Young-diagram inequalities for an SU(4) strip with two sites, one triangle and one square per cell

For each n ∈ ℤ, the sites aₙ and bₙ have four states (colours), P swaps two sites, and

H = Σₙ [2 [P(aₙ, bₙ) + P(bₙ, aₙ₊₂) + P(aₙ, aₙ₊₁)] + 3 P(bₙ, bₙ₊₂)].

Bound the ground-state energy per cell, e, in exact rationals.

Bounds are rounded outwards (lower ones down, upper ones up), but values after ≈ are rounded to the nearest. The gap and percentages come from the printed bounds.

Averaged over n, let x = ⟨P(aₙ, bₙ) + P(bₙ, aₙ₊₂)⟩/2, y = ⟨P(aₙ, aₙ₊₁)⟩ and z = ⟨P(bₙ, bₙ₊₂)⟩, so that e = 4x + 2y + 3z. A block here is two groups of sites, with one coupling inside each and one between them. The sum P(A) of all swaps in a group equals Σ(column − row) over the boxes of its Young diagram, which has at most four rows and is written by row lengths. The swaps across are P(A; B) = P(A ∪ B) − P(A) − P(B), and α⊗β → γ gives the diagrams of A, B and A ∪ B. A block's lowest level, averaged over its images under the lattice's symmetries, is a linear inequality on the means, and a linear program combines these.

Single bonds give x ≥ −1, y ≥ −1 and z ≥ −1, so e ≥ −4 − 2 − 3 = −9. Such blocks of three or four gain nothing in x, y and z alone.

Blocks of five sites:
- P(b₁, a₂, b₃, a₄; a₃) is least for [211]⊗[1] → [2111], at −5 + 2 = −3, so x + y ≥ −3/2 (the last optimum had −2).
- P(b₁, a₃, a₅, b₅; b₃) is least for [211]⊗[1] → [2111], at −5 + 2 = −3, so x + z ≥ −3/2 (was −2).
Then e = (x + y) + 3(x + z) + y ≥ −3/2 − 9/2 − 1 = −7. An optimal point is x = −1/2, y = −1, z = −1. Such blocks of six gain nothing in x, y and z alone.

Bring in the uncoupled p = ⟨P(aₙ, bₙ₊₁) + P(bₙ, aₙ₊₃)⟩/2, which must cancel in the end:
- P(b₁, a₃, a₅, b₅; b₃, a₄) is least for [211]⊗[2] → [2211], at −5 + 2 − 1 = −4, tied with [22]⊗[11] → [2211], [22]⊗[2] → [222] and [31]⊗[11] → [3111], so x + y + z + p ≥ −2.
- 2P(a₁, b₂; a₂) − P(a₁, b₂) is least for [11]⊗[1] → [111], at 2(−3 + 1) − (−1) = −3, tied with [2]⊗[1] → [21], so 2x + 2y − p ≥ −3.
Then e = (2/3)(x + y + z + p) + (2/3)(2x + 2y − p) + 2(x + z) + (1/3)z ≥ −4/3 − 2 − 3 − 1/3 = −20/3 ≈ −6.6667. An optimal point is x = −1/2, y = −5/6, z = −1, p = 1/3.

Bring in the uncoupled q = ⟨P(bₙ, aₙ₊₁)⟩, r = ⟨P(aₙ, aₙ₊₂)⟩ and t = ⟨P(aₙ, bₙ₊₂) + P(bₙ, aₙ₊₄)⟩/2, which must cancel in the end:
- P(b₁, a₂, a₅, b₅; a₃, b₃) is least for [211]⊗[2] → [2211], at −5 + 2 − 1 = −4, tied with [22]⊗[11] → [2211], [22]⊗[2] → [222] and [31]⊗[11] → [3111], so 2x + y + 2z + p + r + t ≥ −4.
- 3P(b₁, a₄, b₅; a₃, b₃, a₅) + 2P(a₃, b₃, a₅) is least for [21]⊗[21] → [2211], at 3(−5 − 0 − 0) + 2×0 = −15, tied with [3]⊗[111] → [3111], so 10x + 6y + 6z + 3q + 2r + 6t ≥ −15.
- 3P(a₁, b₂, a₃; a₂) − P(a₁, b₂, a₃) is least for [111]⊗[1] → [1111], at 3(−6 + 3) − (−3) = −6, tied with [21]⊗[1] → [211] and [3]⊗[1] → [31], so 3x + 6y − p − q − r ≥ −6.
- P(a₁, b₁, a₂, b₃, a₄; a₃) is least for [221]⊗[1] → [2211], at −5 + 2 = −3, tied with [311]⊗[1] → [3111], so 2x + 2y + r ≥ −3.
- 2P(a₁, b₃; b₁) − P(a₁, b₃) is least for [11]⊗[1] → [111], at 2(−3 + 1) − (−1) = −3, tied with [2]⊗[1] → [21], so 2x + 2z − t ≥ −3.
Then e = (5/28)(x + y + z + p) + (1/28)(2x + y + 2z + p + r + t) + (1/14)(10x + 6y + 6z + 3q + 2r + 6t) + (3/14)(3x + 6y − p − q − r) + (1/28)(2x + 2y + r) + (39/28)(x + z) + (13/28)(2x + 2z − t) ≥ −5/14 − 1/7 − 15/14 − 9/7 − 3/28 − 117/56 − 39/28 = −361/56 ≈ −6.4464. An optimal point is x = −31/56, y = −39/56, z = −53/56, p = 11/56, q = 13/28, r = −1/2, t = 0.

All two-group blocks of up to six among nine consecutive sites (ordered a₁, b₁, a₂, …), with 13 unknowns, give e ≥ −1836/293 ≈ −6.2662 from 8 inequalities, a separate certificate that is not printed. The uncoupled p, q, r and t were picked with hindsight, by trying subsets of the means in this program's certificate.

From above, take products of antisymmetrized blocks. A swap is −1 inside one, and between blocks its mean is the chance of equal colours. Periods of 1, 2, 3 and 4 cells were searched.
- Single sites, repeated every three cells: give colour 1 to a₁, b₃, colour 2 to b₁, a₂ and colour 3 to b₂, a₃. Then x = 0, y = 0 and z = 0, so e ≤ 0.
- Pairs, repeated every four cells: antisymmetrize a₁b₁ in colours {1, 2}, a₂b₂ in colours {3, 4}, a₃b₃ in colours {3, 4} and a₄b₄ in colours {1, 2}. Then x = (−4×1 + 4×0)/8 = −1/2, y = (2×0 + 2×1/2)/4 = 1/4 and z = 0, so e ≤ −3/2 = −1.5.
- Up to four sites, repeated every four cells: antisymmetrize b₁a₂a₃b₃ in a singlet and b₂a₄b₄a₅ in a singlet. Then x = (4×1/4 − 4×1)/8 = −3/8, y = (2×1/4 − 2×1)/4 = −3/8 and z = (−2×1 + 2×1/4)/4 = −3/8, so e ≤ −27/8 = −3.375.

Numerically, weighted clusters of 8 sites certify e ≥ −6.900 (0.8 s), and a matrix-product state of bond dimension 32 certifies e ≤ −3.934 (15 s). The gap between the rational bounds −1836/293 (from all two-group blocks) and −27/8 is 2.89, about 47% of the best upper bound's depth below the infinite-temperature energy of 2.25.

The matrix-product state has x = −0.484, y = −0.241, z = −0.506, p = 0.223, q = 0.381, r = 0.542 and t = 0.217 (uncertified).

With coupling J on the z bonds, e = 4x + 2y + Jz. Keep to coupled pairs. Other blocks then matter too:
- 2P(b₁, b₃; a₃) − P(b₁, b₃) is least for [11]⊗[1] → [111], at 2(−3 + 1) − (−1) = −3, tied with [2]⊗[1] → [21], so 4x − z ≥ −3.

J | optimal x, y, z | e ≥
0 to 2 | −9/10, −3/5, −3/5 | −24/5 − (3/5)J
2 to 8 | −1/2, −1, −1 | −4 − J